Diffusion coefficient of a lattice gas whose particles have two internal states

Each site of an infinite chain is empty (0) or holds one particle, in state X or Y. Strings of adjacent sites change at these rates:
X0 ⇌ 0X: 4 both ways
XY ⇌ YX: 1 both ways
X0 ⇌ 0Y: 1/4 forward, 1/6 back
0X ⇌ Y0: 1/4 forward, 1/6 back
In equilibrium the sites are independent, and 0, X, Y have probabilities 1/6, 1/3, 1/2. Particles are conserved, so there is no gap: if nothing else is conserved, hydrodynamics predicts that a wave of small wave number k relaxes at the rate Dk². Bound the Green–Kubo coefficient D.

Bounds are rounded outwards (lower ones down, upper ones up). Percentages come from the printed bounds, and the one after “at least” is rounded down.

The density is 5/6, and the particle number's variance per site is χ = 5/36. By the Varadhan–Spohn formula, Dχ is the infimum of ΣPc(d + δG)². The sum is over the forward moves, of probability P, rate c and particle displacement d, and δG is the change in any weighted count G of local patterns. G = 0 gives Dχ ≤ (1/18)(4) + (1/18)(1/4) + (1/18)(1/4) = 1/4, so D ≤ 9/5.

Upper bounds. Let N count a pattern, with * for any site. Scaling one count optimally removes b²/A, where b = ΣPc·d·δG and A = ΣPc·δG². For G = N(XY) − N(YX), the flux Pc splits by (d, δG), apart from (0, 0), as (−1, −1): 1/216, (−1, 0): 1/144, (−1, 1): 1/432, (0, −2): 1/216, (0, −1): 5/108, (1, −1): 1/432, (1, 0): 1/16, (1, 1): 25/216, (1, 2): 1/18. The distinct gains from a pattern of up to 3 sites that contains no 0, alone or less its mirror image:
G | b | A | D ≤
N(XY) | 49/432 | 29/144 | 1.341
N(XXY) | 49/1296 | 361/3888 | 1.690
N(XYY) | 49/864 | 25/216 | 1.600
N(XY) − N(YX) | 49/216 | 89/216 | 0.9008
N(XXY) − N(YXX) | 49/648 | 73/648 | 1.435
N(XYY) − N(YYX) | 49/432 | 77/432 | 1.281
Together, N(XY) − N(YX), N(X*Y) − N(Y*X) and N(XYY) − N(YYX) have A = [[1068,−432,450], [−432,884,89], [450,89,462]]/2592 and b = (49/216, 0, 49/432). The weights −A⁻¹b = (−0.838, −0.436, 0.264) remove b·A⁻¹b, and give D ≤ 0.6465.

Lower bounds. Take other reversible rates a, of either sign, on the same moves, such that forward minus backward rates in a window equal h(window less its last site) − h(window less its first). Then ΣPa·δG = 0 for every G, and Cauchy–Schwarz gives Dχ ≥ (ΣPad)²/Σ(Pa²/c).
With each rule padded to 2 sites, take a = 7 for X0→0X, 9 for XY→YX, 6 for X0→0Y, −6 for 0X→Y0. Then h = 13[X] + 4[Y], where brackets test a pattern. So Dχ ≥ (19/18)²/(2173/72), and D ≥ 0.2658.
With each rule padded to 4 sites, take a = 13 for 0X00→00X0, 8 for 0X0X→00XX, 8 for 0X0Y→00XY, 8 for XX00→X0X0, 3 for XX0X→X0XX, 3 for XX0Y→X0XY, 8 for YX00→Y0X0, 3 for YX0X→Y0XX, 3 for YX0Y→Y0XY, 4 for 0XY0→0YX0, 4 for 0XYX→0YXX, 4 for 0XYY→0YXY, 4 for XXY0→XYX0, 4 for XXYX→XYXX, 4 for XXYY→XYXY, 4 for YXY0→YYX0, 4 for YXYX→YYXX, 4 for YXYY→YYXY, 3 for 0X00→00Y0, 6 for 0X0X→00YX, 6 for 0X0Y→00YY, 3 for XX0X→X0YX, 3 for XX0Y→X0YY, 3 for YX0X→Y0YX, 3 for YX0Y→Y0YY, −3 for 00X0→0Y00, −6 for X0X0→XY00, −3 for X0XX→XY0X, −3 for X0XY→XY0Y, −6 for Y0X0→YY00, −3 for Y0XX→YY0X, −3 for Y0XY→YY0Y, and otherwise 0. Then h = 16[*X*] − 8[*XX] − 8[*XY] + 2[*Y*] + 2[*YX] + 2[*YY] + 2[X*X] + 2[X*Y] − 8[XX*] + 6[XXX] + 6[XXY] + 2[XY*] − 4[XYX] − 4[XYY] + 2[Y*X] + 2[Y*Y] − 8[YX*] + 6[YXX] + 6[YXY] + 2[YY*] − 4[YYX] − 4[YYY]. So Dχ ≥ (16/27)²/(8.177), and D ≥ 0.3092.

Optimizing over all patterns, or all such rates, within a window:
sites | independent choices of a | D ≥ | D ≤ | seconds
2 | 2 | 0.2658 | 0.9008 | <0.01
3 | 2 | 0.2658 | 0.6432 | 0.01
4 | 8 | 0.3097 | 0.5325 | 0.2
5 | 16 | 0.3151 | 0.4799 | 0.9
6 | 54 | 0.3398 | – | 0.5

So 0.3398 ≤ D ≤ 0.4799, a width of 29% of the upper bound. The uncorrelated estimate G = 0 is too high by at least 275%. With the same rates at other densities (a on 5 sites, G on 4):
density | bound from G = 0 | D ≥ | D ≤
5/14 | 1.800 | 0.9991 | 1.180
5/8 | 1.800 | 0.5757 | 0.7942
15/16 | 1.800 | 0.2018 | 0.4125
45/46 | 1.800 | 0.1601 | 0.3674